Zero-range trimers of two identical ⁸⁸Sr bosons and one ⁴⁰K atom

Two identical ⁸⁸Sr bosons and one ⁴⁰K atom are at rest in the continuum, with orbital angular momentum L = 0. Units are such that ħ²/2m = 5/11 and 1. The ⁸⁸Sr–⁴⁰K and ⁸⁸Sr–⁸⁸Sr pairs have zero-range s-wave forces, which act only while the third particle's wave number q is below Λ = 1. The scattering length is a₁ = −50, −100, −1000, ∞, 5000, 100 or 20 for the first, with a₂ = ∞. Enclose the trimers' energies E = −B.

Bounds and ranges are rounded outwards (lower ends down, upper ends up), with λ and each entry of Schur's maximum rounded up. Percentage excesses and successive ratios come from the printed bounds.

Counting levels. Below the dimer threshold, the number of levels under −B equals the number of eigenvalues above 1 of the Skorniakov–Ter-Martirosian kernel K(q, q′) on 0 < q < Λ (Birman–Schwinger). With k = ħ²/2m, a pair ij and its spectator l have kinetic energy κp² + νq², where κ = kᵢ + kⱼ and ν = kₗ + kᵢkⱼ/κ, and d(q) is the pair's inverse scattering amplitude. Passing a particle k from a pair κ to a pair κ′ contributes w/(π sin φ) times the Legendre function Q₀(z) = artanh(1/z), where sin φ = k/√(κκ′) and w counts the exchanges:
⁸⁸Sr–⁴⁰K has κ = 16/11 and ν = 135/176, so d₁(q) = √(0.5273q² + (11/16)B) − 1/a₁;
⁸⁸Sr–⁸⁸Sr has κ = 10/11 and ν = 27/22, so d₂(q) = √((27/20)q² + (11/10)B) − 1/a₂;
w = 1 and sin φ ≈ 0.6875 give K₁₁ ≈ 0.4630 Q₀[((16/11)q² + (16/11)q′² + B)/(2qq′)]/√(d₁(q) d₁(q′));
w = √2 and sin φ ≈ 0.3953 give K₁₂ ≈ 1.139 Q₀[((10/11)q² + (16/11)q′² + B)/((10/11)qq′)]/√(d₁(q) d₂(q′)).
K is symmetric, and its other blocks vanish. These decimals are rounded, and everything is calculated from the unrounded κ, ν and sin φ.

Scale invariance. At B = 1/a = 0 and without the cut-off, each block multiplies q^(is − 1/2) by 2w sinh(φs)/[s sin 2φ cosh(πs/2)], with q measured in units of √κ. At s = 0 these form the matrix [1.5184, 1.5828; 1.5828, 0], whose top eigenvalue is at most λ = 2.515. It falls to 1 at s₀ ∈ [1.04438, 1.04439], so when every a is infinite there is an Efimov tower, with energy ratios tending to exp(2π/s₀) ≈ 410.0. Since Q₀ is positive and falls as B grows, Schur's test rules out levels below −B if d(q) ≥ λq√(ν/κ) for all q < Λ. Take a₁ = ∞. The worst q is Λ, so B ≤ max of κ(λΛ√(ν/κ) + 1/a)² − νΛ², that is of 4.09 and 6.54.

Sharper tests. A trace of K² or K⁴ below 1 also excludes levels. For two-sided bounds, K is interpolated at n Gauss points on each of about 6 panels (more at shallower depths). Analyticity bounds the error in the Hilbert–Schmidt norm by a δ ∝ 3⁻ⁿ, and no eigenvalue moves by more. For the lowest level:
test | B ≥ | B ≤ | its excess over the best lower bound | time
Schur's test | – | 6.54 | 14533% | <0.01 s
tr K² < 1 | – | 0.0621 | 39% | 0.08 s
tr K⁴ < 1 | – | 0.045842 | 2.6% | 0.07 s
n = 7, δ ≈ 0.060 | 0.023 | 0.061 | 36% | 0.1 s
n = 10, δ ≈ 0.0022 | 0.0441 | 0.0453 | 1.4% | 0.1 s
n = 14, δ ≈ 2.7×10⁻⁵ | 0.044688 | 0.044702 | 0.016% | 0.1 s
n = 19, δ ≈ 1.1×10⁻⁷ | 0.04469497 | 0.04469513 | 0.00036% | 0.2 s
At that level K's largest eigenvalues in size are about 1.000, −0.394, 0.194, −0.068 and 0.039; all but the 1 are slack in the traces. The leading eigenvector is 72% ⁸⁸Sr–⁴⁰K and 28% ⁸⁸Sr–⁸⁸Sr. As the depth below threshold shrinks, the three highest eigenvalues rise (uncertified; the trace runs over all, unrounded):
depth | first | second | third | tr K²
4 | 0.0519 | 0.00029 | 2.8×10⁻⁶ | 0.003106
0.4 | 0.4171 | 0.0273 | 0.00225 | 0.2021
0.04 | 1.027 | 0.2064 | 0.0427 | 1.269
0.004 | 1.490 | 0.5120 | 0.1654 | 2.895
0.0004 | 1.786 | 0.8314 | 0.3495 | 4.642
4×10⁻⁶ | 2.104 | 1.349 | 0.7686 | 8.174
4×10⁻⁸ | 2.256 | 1.691 | 1.142 | 11.71

The spectrum, with n = 19 (14 for the last column) and up to five levels. Depths are measured from the threshold.
a₁ | threshold B | depths of the levels | any other is shallower than
−50 | 0 | [0.03771, 0.03772] | 8×10⁻¹⁰
−100 | 0 | [0.04112, 0.04113]; [3.736×10⁻⁷, 3.739×10⁻⁷] | 8×10⁻¹⁰
−1000 | 0 | [0.04433, 0.04434]; [8.827×10⁻⁵, 8.828×10⁻⁵] | 8×10⁻¹⁰
∞ | 0 | [0.044694, 0.044696]; [0.00010618, 0.00010619]; [2.5896×10⁻⁷, 2.5898×10⁻⁷] | 8×10⁻¹⁰
5000 | 5.818×10⁻⁸ | [0.04476, 0.04477]; [0.0001099, 0.0001100]; [4.223×10⁻⁷, 4.225×10⁻⁷] | 8×10⁻¹⁰
100 | 0.0001455 | [0.04827, 0.04828]; [0.0002399, 0.0002400] | 1×10⁻⁸
20 | 0.003636 | [0.06131, 0.06132]; [0.0001619, 0.0001620] | 4×10⁻⁷
At a = ∞ successive ratios lie in [420.8, 421.0] and [409.9, 410.1], against the limit of about 410.0.